Replacing an exponential by a rational function for a Yukawa well in three dimensions

(a) A particle in three dimensions has H = −∇² + V with V = r − 60e^(−r)/r (ħ²/2m = 1). E₀ is its lowest energy with angular momentum ℓ = 1. Enclose E₀ using only rational arithmetic for the lower bound.
(b) As in (a), with ℓ = 2.

Bounds are rounded outwards (lower ones down, upper ones up). Gaps and percentages come from the rounded numbers as printed.

(a) Writing ψ = rYf(r), with Y a spherical harmonic, makes f a radial function in 5 dimensions, with ∇²f = f″ + 4f′/r and weight r⁴.

For real W(r), integrating ‖f′ + Wf‖² by parts gives H = A†A + U, with A = d/dr + W and U = V + div W − W², where div W = W′ + 4W/r (it is enough to treat f that vanish near r = 0). As A†A ≥ 0, E₀ ≥ inf U, and a number lies under U if the difference can be written with no negative term. Cutting the series of e^r makes the well deeper, so V may be replaced by a rational function under it.

With V ≥ r − 60/(r + r²) and W = 5(8r + 9)/(3(r + 1)),
  div W − W² = −20(80r³ + 156r² + 51r − 27)/(9r(r + 1)²)
  (r + 1)²(U + 1562/9) = r³ − 20r²/9 + 13r/9 + 2/9 = r(r − 10/9)² + 17r/81 + 2/9 ≥ 0
so E₀ ≥ −1562/9 > −173.556.

With V ≥ r − 60/(r + r² + r³/2) and W = (59r + 60)/(2(r² + 2r + 2)),
  div W − W² = −(3127r³ + 5896r² + 1700r − 960)/(4r(r² + 2r + 2)²)
  (r² + 2r + 2)²(U + 683/4) = r⁵ + 699r⁴/4 + 691r³ + 2369r²/4 − 224r + 18 = (r − 3/20)²(r³ + 3501r²/20 + 6400r/9 + 800) + 116573r³/3600 + 39473r²/24000 ≥ 0
so E₀ ≥ −683/4 = −170.75.

Upper bound. With the true V, f = e^(−ar) has ⟨H⟩ = a² + 5/(2a) − 30a(2a/(2a + 1))⁴, least near a = 14.9. For a = 15, E₀ ≤ 225 + 1/6 − 450(30/31)⁴ < −169.518.

So −170.750 ≤ E₀ ≤ −169.518, a gap of 0.56% of the kinetic energy (221). Numerically (uncertified) E₀ ≈ −169.5422. On the same scale the lower bounds −173.556 and −170.750 miss it by 1.8% and 0.55%, and the upper by 0.011%.

(b) Writing ψ = r²Yf(r), with Y a spherical harmonic, makes f a radial function in 7 dimensions, with ∇²f = f″ + 6f′/r and weight r⁶.

For real W(r), integrating ‖f′ + Wf‖² by parts gives H = A†A + U, with A = d/dr + W and U = V + div W − W², where div W = W′ + 6W/r (it is enough to treat f that vanish near r = 0).

With V ≥ r − 60/(r + r²) and W = (29r + 41)/(4(r + 1)),
  div W − W² = −(841r³ + 1682r² + 49r − 984)/(16r(r + 1)²)
  r(r + 1)²(U + 223/4) = r⁴ + 83r³/16 + 59r²/8 − 117r/16 + 3/2 = (r − 1/3)²(r² + 281r/48 + 187/18) + (7/9)(r − 2/3)² ≥ 0
so E₀ ≥ −223/4 = −55.75.

With V ≥ r − 60/(r + r² + r³/2) and W = (30r + 41)/(4(r + 1)),
  div W − W² = −3(300r³ + 580r² + 7r − 328)/(16r(r + 1)²)
  r(r + 1)²(r² + 2r + 2)(U + 201/4) = r⁶ − 2r⁵ − 53r⁴/4 + 423r³/16 + 199r²/8 − 153r/8 + 3 = (r − 3)²[(r − 1/3)²(r² + 14r/3 + 545/576) + (2023/576)(r − 13/51)²] + 7r⁴/24 + 157r³/144 ≥ 0
so E₀ ≥ −201/4 = −50.25.

Upper bound. With the true V, f = e^(−ar) has ⟨H⟩ = a² + 7/(2a) − 20a(2a/(2a + 1))⁶, least near a = 9.58. For a = 19/2, E₀ ≤ 361/4 + 7/19 − 190(19/20)⁶ < −49.049.

So −50.250 ≤ E₀ ≤ −49.049, a gap of 1.3% of the kinetic energy (91.8). Numerically (uncertified) E₀ ≈ −49.0749. On the same scale the lower bounds −55.750 and −50.250 miss it by 7.3% and 1.3%, and the upper by 0.028%.